Ground state of 6 logarithmic charges on the interval (−1, 2) beside 3 fixed charges

6 classical unit charges move on the interval (−1, 2), with the pair energy −ln|x − x′|. Each also has the energy U(x) = −(1/2) ln|x + 1| − 3 ln|x| − ln|x − 2|, from a charge 1/2 fixed at −1, a charge 3 fixed at 0 and a charge 1 fixed at 2. Find the lowest energy E₀, and how many charges lie on each side of 0.

Bounds, including the cost of any other n, are rounded outwards (lower ones down, upper ones up). Gaps come from the printed bounds.

With the order fixed, and the number n of charges left of 0, every term is convex, so the energy lies above its tangent plane and a stationary point is that sector's minimum. Following Stieltjes, let y = Π(x − x_i). The force on x_i from the other mobile charges is y″/(2y′), and must equal U′ = −(1/2)/(x + 1) − 3/x − 1/(x − 2). So (x³ − x² − 2x)y″ + (9x² − 6x − 12)y′ vanishes at all 6 zeros of y, and is a multiple of y. The leading power fixes the factor as 84x + λ, with λ still free.

Moving 84xy to the left leaves a tridiagonal eigenvalue problem for λ:
1 ↦ −84x
x ↦ −75x² − 6x − 12
x² ↦ −64x³ − 14x² − 28x
x³ ↦ −51x⁴ − 24x³ − 48x²
x⁴ ↦ −36x⁵ − 36x⁴ − 72x³
x⁵ ↦ −19x⁶ − 50x⁵ − 100x⁴
x⁶ ↦ −66x⁶ − 132x⁵
The leading minors of λ minus this matrix, by the three-term recursion, are
λ
λ² + 6λ − 1008
λ³ + 20λ² − 3024λ − 14112
λ⁴ + 44λ³ − 5616λ² − 105120λ + 2757888
λ⁵ + 80λ⁴ − 7704λ³ − 380736λ² + 10077696λ + 151103232
λ⁶ + 130λ⁵ − 7304λ⁴ − 924336λ³ + 11258496λ² + 1033420032λ − 2373235200
λ⁷ + 196λ⁶ − 1232λ⁵ − 1607040λ⁴ − 30426048λ³ + 2731366656λ² + 40557625344λ − 535600429056

The last has 7 real roots. Each gives a y with a different n, as isolating its zeros in interval arithmetic shows, so every sector is covered. Σx and E use the unrounded zeros.
λ | Σx | zeros | n | E, at least
−140.592 | −3.926 | −0.982, −0.905, −0.776, −0.609, −0.421, −0.233 | 6 | 26.6928
−97.749 | −1.671 | −0.977, −0.884, −0.728, −0.526, −0.304, 1.748 | 5 | 13.2756
−59.146 | 0.361 | −0.972, −0.855, −0.659, −0.406, 1.423, 1.829 | 4 | 4.3674
−24.087 | 2.206 | −0.963, −0.811, −0.549, 1.1, 1.562, 1.867 | 3 | −0.5388
8.768 | 3.935 | −0.949, −0.73, 0.814, 1.272, 1.639, 1.889 | 2 | −1.718096
41.349 | 5.65 | −0.916, 0.589, 1.001, 1.38, 1.691, 1.905 | 1 | 0.8234
75.458 | 7.445 | 0.429, 0.776, 1.131, 1.46, 1.731, 1.917 | 0 | 7.4537
Each sector attains its E, so −1.718096 ≤ E₀ ≤ −1.718095, with n = 2. Any other n costs at least 1.1 more. For n = 2, y ≈ x⁶ − 3.935x⁵ + 2.757x⁴ + 5.296x³ − 5.813x² − 1.624x + 2.223.

Cluster bounds, for comparison. Averaging over all subsets of m charges, E is 30/(m(m − 1)) times the mean energy of a subset in the weaker field tU, with t = (m − 1)/5. The same equation gives a subset's minimum. The last column is the gap per pair, relative to the unit coupling.
m | t | best positions | minimum | factor | lower bound | gap
2 | 1/5 | −0.91, 1.737 | −1.05454 | 15 | −15.819 | 94%
3 | 2/5 | −0.914, 1.065, 1.833 | −1.67158 | 5 | −8.358 | 44%
4 | 3/5 | −0.915, 0.8, 1.437, 1.871 | −1.61918 | 5/2 | −4.048 | 16%
5 | 4/5 | −0.95, −0.693, 0.979, 1.515, 1.869 | −2.01151 | 3/2 | −3.018 | 8.7%